Handy–Bessis bounds for the well x⁶ + 5x⁴ + x³ − 10x

A particle on the whole line has H = ½p² + V, with V = x⁶ + 5x⁴ + x³ − 10x and ħ = m = 1. Bound the lowest level, E₀.

Bounds, including derived ones, are rounded outwards (lower ones down, upper ones up). Widths come from the printed numbers.

The lowest state has no node, so μₜ = ∫xᵗψ dx are the moments of a positive measure. For a test function h, (H − E)h = R with
  R = −0.5h″ + (x⁶ + 5x⁴ + x³ − 10x − E)h.
At E = E₀, ∫Rψ dx = 0. Taking h = xᵗ gives
  μₜ₊₆ + 5μₜ₊₄ + μₜ₊₃ − 10μₜ₊₁ − Eμₜ − 0.5t(t − 1)μₜ₋₂ = 0
With μ₀ = 1, in terms of E, μ₁, μ₂, μ₃, μ₄ and μ₅,
  μ₆ = E + 10μ₁ − μ₃ − 5μ₄
  μ₇ = Eμ₁ + 10μ₂ − μ₄ − 5μ₅
  μ₈ = 1 − 5E − 50μ₁ + Eμ₂ + 15μ₃ + 25μ₄ − μ₅
  μ₉ = −E − 7μ₁ − 5Eμ₁ − 50μ₂ + μ₃ + Eμ₃ + 20μ₄ + 25μ₅

Their Hankel matrix must be positive. For instance,
  μ₄μ₆ − μ₅² = Eμ₄ + 10μ₁μ₄ − μ₃μ₄ − 5μ₄² − μ₅² ≥ 0
Where that fails, some h has R > 0, which the integral above forbids at E₀. At E = −4,
  h = x⁴ − 3x³ + 2x² + 0.8
  h″ = 12x² − 18x + 4
  R = x¹⁰ − 3x⁹ + 7x⁸ − 14x⁷ + 7.8x⁶ − 8x⁵ + 38x⁴ − 31.2x³ + 2x² + x + 1.2
R is positive, with minimum 0.032 at x ≈ 0.692. As h > 0 too, the local energy E + R/h exceeds E, and E₀ > −4 (Barta).
At E = −1.5,
  h = x⁸ − 5x⁶ − 2x⁵ + 10x⁴ + 5x³ − 4.6x² − 5.6x − 1.2
  h″ = 56x⁶ − 150x⁴ − 40x³ + 120x² + 30x − 9.2
  R = x¹⁴ − x¹¹ − 15x¹⁰ − 20x⁹ + 44.9x⁸ + 79.4x⁷ − 34.7x⁶ − 135.6x⁵ + 28.4x⁴ + 72.3x³ − 10.9x² − 11.4x + 2.8
R is positive, with minimum 0.20 at x ≈ 1.01. Here h changes sign at x ≈ −0.295 and 1.32. Kept only where h < 0, so that hR < 0, the test function is a trial state of energy below E, so E₀ < −1.5.
The table has the best bounds found as more moments are used, each with an exactly checked h. Diagonalization guides the search for E. The interval's width is relative to the first excitation energy, E₁ − E₀ ≈ 5.47.

moments up to | matrix size | E₀ | width | seconds
x⁶ | 4 | ≥ −5.4 | — | 0.02
x⁸ | 5 | ≥ −5.4 | — | 0.03
x¹⁰ | 6 | ≥ −3.6 | — | 0.03
x¹² | 7 | [−3.2, 0.1] | 0.60 | 0.04
x¹⁴ | 8 | [−2.9, −1.74] | 0.21 | 0.05
x¹⁶ | 9 | [−2.35, −1.83] | 0.095 | 0.04
x²⁰ | 11 | [−2.257, −2.184] | 0.013 | 0.06
x²⁴ | 13 | [−2.230, −2.2199] | 0.0018 | 0.09
x²⁸ | 15 | [−2.2230, −2.2217] | 2.4×10⁻⁴ | 0.1
x³² | 17 | [−2.222393, −2.22225] | 2.6×10⁻⁵ | 0.2
x⁴⁰ | 21 | [−2.2223602, −2.22235835] | 3.4×10⁻⁷ | 0.4

Any positive factor may multiply both the measure and the test function, which changes the recursion. With moments up to x¹⁶, and factors scaled to the diagonalized state's size:

factor | E₀ | width
exp(−0.2x²) | [−2.33, −1.94] | 0.071
exp(−0.6x²) | [−2.33, −2.11] | 0.040
exp(−1.5x²) | [−2.272, −2.190] | 0.015
exp(−0.2x⁴) | [−2.255, −2.10] | 0.028
exp(−0.4x⁴) | ≤ 116.6 | —
exp(−x⁴) | ≤ −2.09 | —

With the factor exp(−1.5x²),
  R = −0.5h″ + 3xh′ + (x⁶ + 5x⁴ + x³ − 4.5x² − 10x + 1.5 − E)h
  μₜ₊₆ + 5μₜ₊₄ + μₜ₊₃ − 4.5μₜ₊₂ − 10μₜ₊₁ + [1.5(2t + 1) − E]μₜ − 0.5t(t − 1)μₜ₋₂ = 0
At E = −2.3,
  h = x⁸ − x⁷ − 1.4x⁶ − 0.5x⁵ + 0.7x⁴ + 1.2x³ + 1.9x² + 1.3x + 0.51
  h′ = 8x⁷ − 7x⁶ − 8.4x⁵ − 2.5x⁴ + 2.8x³ + 3.6x² + 3.8x + 1.3
  h″ = 56x⁶ − 42x⁵ − 42x⁴ − 10x³ + 8.4x² + 7.2x + 3.8
  R = x¹⁴ − x¹³ + 3.6x¹² − 4.5x¹¹ − 11.8x¹⁰ − 8.2x⁹ + 49x⁸ − 0.55x⁷ − 45.46x⁶ + 7.6x⁵ + 15.36x⁴ − 3.98x³ − 0.875x² + 0.14x + 0.038
R is positive, with minimum 0.0047 at x ≈ 0.801. Also h > 0, so E₀ > −2.3.
At E = −1,
  h = x⁴ − x³ − 0.3x² − 0.6x − 0.06
  h′ = 4x³ − 3x² − 0.6x − 0.6
  h″ = 12x² − 6x − 0.6
  R = x¹⁰ − x⁹ + 4.7x⁸ − 4.6x⁷ − 7.06x⁶ − 8.8x⁵ + 24.95x⁴ − 5.86x³ − 2.28x² + 0.3x + 0.15
R is positive, with minimum 0.037 at x ≈ 0.360. Here h changes sign at x ≈ −0.103 and 1.49, so E₀ < −1.

moments up to | E₀ with this factor | width | seconds
x⁶ | ≥ −6.7 | — | 0.02
x⁸ | [−3.3, 3.4] | 1.2 | 0.03
x¹⁰ | [−3.3, −1.3] | 0.37 | 0.02
x¹² | [−2.66, −1.88] | 0.14 | 0.03
x¹⁴ | [−2.28, −2.00] | 0.051 | 0.04
x¹⁶ | [−2.272, −2.190] | 0.015 | 0.04
x²⁰ | [−2.2241, −2.216] | 0.0015 | 0.07
x²⁴ | [−2.2229, −2.22218] | 1.3×10⁻⁴ | 0.09
x²⁸ | [−2.222389, −2.222324] | 1.2×10⁻⁵ | 0.2
x³² | [−2.2223606, −2.2223547] | 1.1×10⁻⁶ | 0.2
x⁴⁰ | [−2.22235886, −2.22235881] | 9.1×10⁻⁹ | 0.4

Perturbation theory about the oscillator 4.5x², whose lowest state is exp(−1.5x²), multiplies that state by 1 + h₁ + h₂ + …, with
  h₁ = (232x + 19x² − 8x³ − 35x⁴ − 4x⁶)/72
  h₂ = (−562240x + 16763950x² + 363440x³ − 737345x⁴ − 5279904x⁵ + 67130x⁶ − 390960x⁷ + 437535x⁸ + 20160x⁹ + 94248x¹⁰ + 5040x¹²)/3265920
Its partial sums, of the terms as rounded, compare with the best bounds on E₀ as follows.

order | energy term | sum | (sum − nearer bound)/(E₁ − E₀)
0 and 1 | 89/72 ≈ 1.236 | 1.236 | 0.63
2 | ≈ −5.133 | −3.897 | −0.31
3 | ≈ 1.941 | −1.956 | 0.049
4 | ≈ −4.914 | −6.870 | −0.85
5 | ≈ 29.224 | 22.354 | 4.5
6 | ≈ −157.016 | −134.662 | −24

Let E* be the lowest level for V = x⁶ + 2.5x⁴ + x³ − 10x. With test functions exp(−1.5x²) h,
  R = −0.5h″ + 3xh′ + (x⁶ + 2.5x⁴ + x³ − 4.5x² − 10x + 1.5 − E)h
  μₜ₊₆ + 2.5μₜ₊₄ + μₜ₊₃ − 4.5μₜ₊₂ − 10μₜ₊₁ + [1.5(2t + 1) − E]μₜ − 0.5t(t − 1)μₜ₋₂ = 0
  μ₆ = −1.5 + E + 10μ₁ + 4.5μ₂ − μ₃ − 2.5μ₄
  μ₇ = −4.5μ₁ + Eμ₁ + 10μ₂ + 4.5μ₃ − μ₄ − 2.5μ₅
  μ₈ = 4.75 − 2.5E − 25μ₁ − 18.75μ₂ + Eμ₂ + 12.5μ₃ + 10.75μ₄ − μ₅
At E = −5,
  h = x² + 0.3
  h′ = 2x
  h″ = 2
  R = x⁸ + 2.8x⁶ + x⁵ − 3.75x⁴ − 9.7x³ + 11.15x² − 3x + 0.95
R is positive, with minimum 0.26 at x ≈ 0.912. Also h > 0, so E* > −5.
At E = −2.9,
  h = x⁶ − 0.6x⁴ − 1.2x³ − x² − 0.8x − 0.22
  h′ = 6x⁵ − 2.4x³ − 3.6x² − 2x − 0.8
  h″ = 30x⁴ − 7.2x² − 7.2x − 2
  R = x¹² + 1.9x¹⁰ − 0.2x⁹ − 7x⁸ − 14.4x⁷ + 21.18x⁶ + 8.4x⁵ − 9.69x⁴ − 2.7x³ + 2.19x² − 0.12x + 0.032
R is positive, with minimum 0.028 at x ≈ 0.538. Here h changes sign at x ≈ −0.388 and 1.47, so E* < −2.9.
Moments up to x⁴⁰ put E* in [−3.19936370, −3.19936361], and E* − E₀ in [−0.97700489, −0.97700475].